Moment hierarchy for the spin-1/2 XXZ model on a six-coordinated tetragonal net, J = (1, 1, 1), Δ = 0.5

Spins 1/2 with Pauli matrices X, Y, Z sit on an infinite six-coordinated tetragonal net. Its 3D cell has eight sites (A1 to A8), and A2(0,−1,0) is A2 shifted by (0,−1,0) cells. Each cell's 24 bonds form three symmetry classes:
class 1, J₁ = 1: A1–A2, A1–A2(0,−1,0), A3–A8, A3–A8(−1,0,0), A4–A6, A4–A6(1,0,0), A5–A7, A5–A7(0,−1,0) (making chains)
class 2, J₂ = 1: A1–A6, A1–A6(0,0,1), A2–A3, A2–A3(0,0,1), A4–A5, A4–A5(0,0,−1), A7–A8, A7–A8(0,0,1) (making chains)
class 3, J₃ = 1: A1–A3(0,−1,0), A1–A4, A2–A6(0,0,1), A2–A8(−1,0,1), A3–A7, A4–A7(0,−1,0), A5–A6(1,0,1), A5–A8(0,0,1) (making squares)
H = Σ J (XᵢXⱼ + YᵢYⱼ + Δ ZᵢZⱼ) counts each bond once, with Δ = 0.5. Bound the ground-state energy per site, e.

Bounds and proved ranges are rounded outwards (lower ends down, upper ends up), and a tiny safety margin can shift even round values. Gaps and percentages come from the printed numbers.

Let t₁, t₂, t₃ be the means of ⟨XX + YY⟩ over each class and z₁, z₂, z₃ those of ⟨ZZ⟩ over each class. Then e = t₁ + t₂ + t₃ + 0.5 z₁ + 0.5 z₂ + 0.5 z₃. Averaged over spin rotations about z, a bond has ⟨XX⟩ = ⟨YY⟩ = t/2. Squares give a first bound. Products are symmetrized, so that anticommuting strings cancel, and a string outside H is bounded by ±1.
Call A1 site 0 and A2, A2(0,−1,0), A6, A6(0,0,1), A4, A3(0,−1,0) sites 1 to 6, with T₁ = X₀X₁+X₀X₂+Y₀Y₁+Y₀Y₂, T₂ = X₀X₃+X₀X₄+Y₀Y₃+Y₀Y₄, T₃ = X₀X₅+X₀X₆+Y₀Y₅+Y₀Y₆, T₄ = Z₀Z₁+Z₀Z₂, T₅ = Z₀Z₃+Z₀Z₄ and T₆ = Z₀Z₅+Z₀Z₆. For V = 8.72 + T₁ + T₂ + T₃ + 0.59 T₄ + 0.59 T₅ + 0.59 T₆,
  0 ≤ V² = 76.0384 + 17.44 T₁ + 17.44 T₂ + 17.44 T₃ + 10.2896 T₄ + 10.2896 T₅ + 10.2896 T₆ + T₁² + 2T₁T₂ + 2T₁T₃ + 1.18 T₁T₄ + 1.18 T₁T₅ + 1.18 T₁T₆ + T₂² + 2T₂T₃ + 1.18 T₂T₄ + 1.18 T₂T₅ + 1.18 T₂T₆ + T₃² + 1.18 T₃T₄ + 1.18 T₃T₅ + 1.18 T₃T₆ + 0.3481 T₄² + 0.6962 T₄T₅ + 0.6962 T₄T₆ + 0.3481 T₅² + 0.6962 T₅T₆ + 0.3481 T₆².
On average T₁ = 2t₁, T₂ = 2t₂, T₃ = 2t₃, T₄ = 2z₁, T₅ = 2z₂, T₆ = 2z₃, T₁² ≤ 8 − 4z₁, T₁T₂ ≤ 6 + t₃, T₁T₃ ≤ 6 + t₂, T₁T₄ = −2t₁, T₁T₅ = 0, T₁T₆ = 0, T₂² ≤ 8 − 4z₂, T₂T₃ ≤ 6 + t₁, T₂T₄ = 0, T₂T₅ = −2t₂, T₂T₆ = 0, T₃² ≤ 8 − 4z₃, T₃T₄ = 0, T₃T₅ = 0, T₃T₆ = −2t₃, T₄² ≤ 4, T₄T₅ ≤ 3 + z₃, T₄T₆ ≤ 3 + z₂, T₅² ≤ 4, T₅T₆ ≤ 3 + z₁ and T₆² ≤ 4, so 34.52 t₁ + 34.52 t₂ + 34.52 t₃ + 17.2754 z₁ + 17.2754 z₂ + 17.2754 z₃ ≥ −146.4814.
Multiplying by 0.02897 gives e ≥ −4.24357 + R, with the remainder R = −0.00005 t₁ − 0.00005 t₂ − 0.00005 t₃ − 0.00047 z₁ − 0.00047 z₂ − 0.00047 z₃ (rounded away from zero). Since t₁ ≤ 2, t₂ ≤ 2, t₃ ≤ 2, z₁ ≤ 1, z₂ ≤ 1 and z₃ ≤ 1, R ≥ −0.00171. So e ≥ −4.2453.

Any state bounds e from above. These repeat a unit along the given cell vectors, perhaps with commuting or disjoint gates on top, so that interval arithmetic can evaluate them on the infinite lattice.
optimized unit | repeated by | e ≤
24 unentangled spins | (1,0,0) (0,3,0) (0,0,1) | −1.4453
24 spins with 72 commuting gates exp(−iθSᶻSᶻ), one a bond, in local axes | (1,0,0) (0,3,0) (0,0,1) | −1.7396
one 16-site and one 8-site cluster | (1,0,0) (0,3,0) (0,0,1) | −1.6345
one 16-site cluster joined by four 4-site gates | (1,0,1) (1,0,−1) (0,1,1) | −1.7509

The matrix ⟨P†Q⟩ over any list of operators is positive semidefinite in every state. A ground state averaged over symmetries keeps its energy, so entries can be equated under translations and 8 point operations, and many vanish or coincide by spin symmetries and time reversal. Optimizing over the remaining entries, or moments, is a semidefinite program, whose dual certificate is verified in interval arithmetic. The list is centred on A1, with 1 included, and reach is the sum of an operator's sites' distances from the centre, in bonds. For example, with A1, A2, A6, A4 as sites 0 to 3, the matrix's real part includes
P \ Q | X₀ | X₁ | X₂ | iZ₀Y₂ | iZ₀Y₃
X₀ | 1 | (1/2)t₁ | (1/2)t₂ | (1/2)t₂ | (1/2)t₃
X₁ | (1/2)t₁ | 1 | ⟨X₁X₂⟩ | 0 | 0
X₂ | (1/2)t₂ | ⟨X₁X₂⟩ | 1 | −z₂ | 0
iZ₀Y₂ | (1/2)t₂ | 0 | −z₂ | 1 | (1/2)t₁
iZ₀Y₃ | (1/2)t₃ | 0 | 0 | (1/2)t₁ | 1

rung | operators added (how many) | moments | e ≥ | relative gap to −1.7509 | seconds
1 | X, Y, Z to reach 1 (21); H's own bond strings to reach 1 (18) | 30 | −2.5529 | 46% | <0.1
2 | X, Y, Z to reach 3 (261); H's own bond strings to reach 2 (27) | 693 | −2.5001 | 43% | 0.5
3 | other Pauli strings on bonds to reach 2 (54) | 783 | −2.3158 | 32% | 0.7
4 | X, Y, Z to reach 4 (570); other Pauli strings on bonds to reach 4 (306) | 4023 | −2.2703 | 30% | 26

Starting from rung 3's −2.3158, each group of operators is either dropped or extended by one shell, and the extensions' gains were used to choose rung 4:
operators | e ≥ if dropped | next reach (how many) | moments | e ≥ if extended
X, Y, Z | −2.5001 | 4 (570) | 1577 | −2.2805
H's own bond strings | −2.3258 | 3 (99) | 1975 | −2.3157
other Pauli strings on bonds | −2.5001 | 3 (198) | 2214 | −2.2838
Of the extensions that were run, that of X, Y, Z gains most, 0.0353 or 6.2% of that rung's gap.

Rung 4 raises the −4.2453 worked out above to −2.2703, with a separate certificate that isn't printed. So −2.2703 ≤ e ≤ −1.7509, which is 0.3056 to 0.8250 below the unentangled state's −1.4453. Diagonalizing 16 sites with periods (1,0,1) (1,0,−1) (0,1,1) gives an uncertified −1.9673. Minimizing and maximizing a mean under rung 3 and e ≤ −1.7509 bounds it too.
symmetry-averaged mean | rung 4, uncertified | best trial state | proved range
t₁ | −0.631 | −0.640 | −1.359 to 0.723
t₂ | −0.591 | −0.814 | −1.357 to 0.726
t₃ | −0.663 | −0.046 | not run
z₁ | −0.257 | −0.173 | not run
z₂ | −0.242 | −0.264 | not run
z₃ | −0.272 | −0.065 | −0.813 to 0.556
XX on A1–A7(0,−1,0) (2 steps) | 0.176 | not run | −0.756 to 0.837
XX on A1–A5 (2 steps) | 0.045 | not run | −0.639 to 0.709
XX on A1–A7(−1,−1,0) (3 steps) | −0.088 | not run | −0.802 to 0.825
XX on A1–A8(−1,0,0) (3 steps) | −0.077 | not run | not run
XX on A1–A2(1,0,0) (4 steps) | 0.044 | not run | not run

At other values of Δ, rung 3 and a state with commuting gates, its repeating unit and angles chosen afresh for each row, give these bounds, beside some of the rung's uncertified means:
Δ | e ≥ | e ≤ | relative gap | z₁ | z₂ | z₃ | XX on A1–A7(0,−1,0)
−0.1 | −1.8263 | −1.5214 | 20% | −0.28 | −0.25 | −0.29 | 0.17
0.1 | −1.9895 | −1.5810 | 26% | −0.28 | −0.25 | −0.29 | 0.17
0.3 | −2.1526 | −1.6558 | 30% | −0.28 | −0.25 | −0.29 | 0.17
0.7 | −2.4789 | −1.8658 | 33% | −0.28 | −0.25 | −0.29 | 0.17
0.9 | −2.6468 | −1.9672 | 35% | −0.30 | −0.27 | −0.31 | 0.16
1.3 | −3.0251 | −2.2484 | 35% | −0.34 | −0.31 | −0.35 | 0.14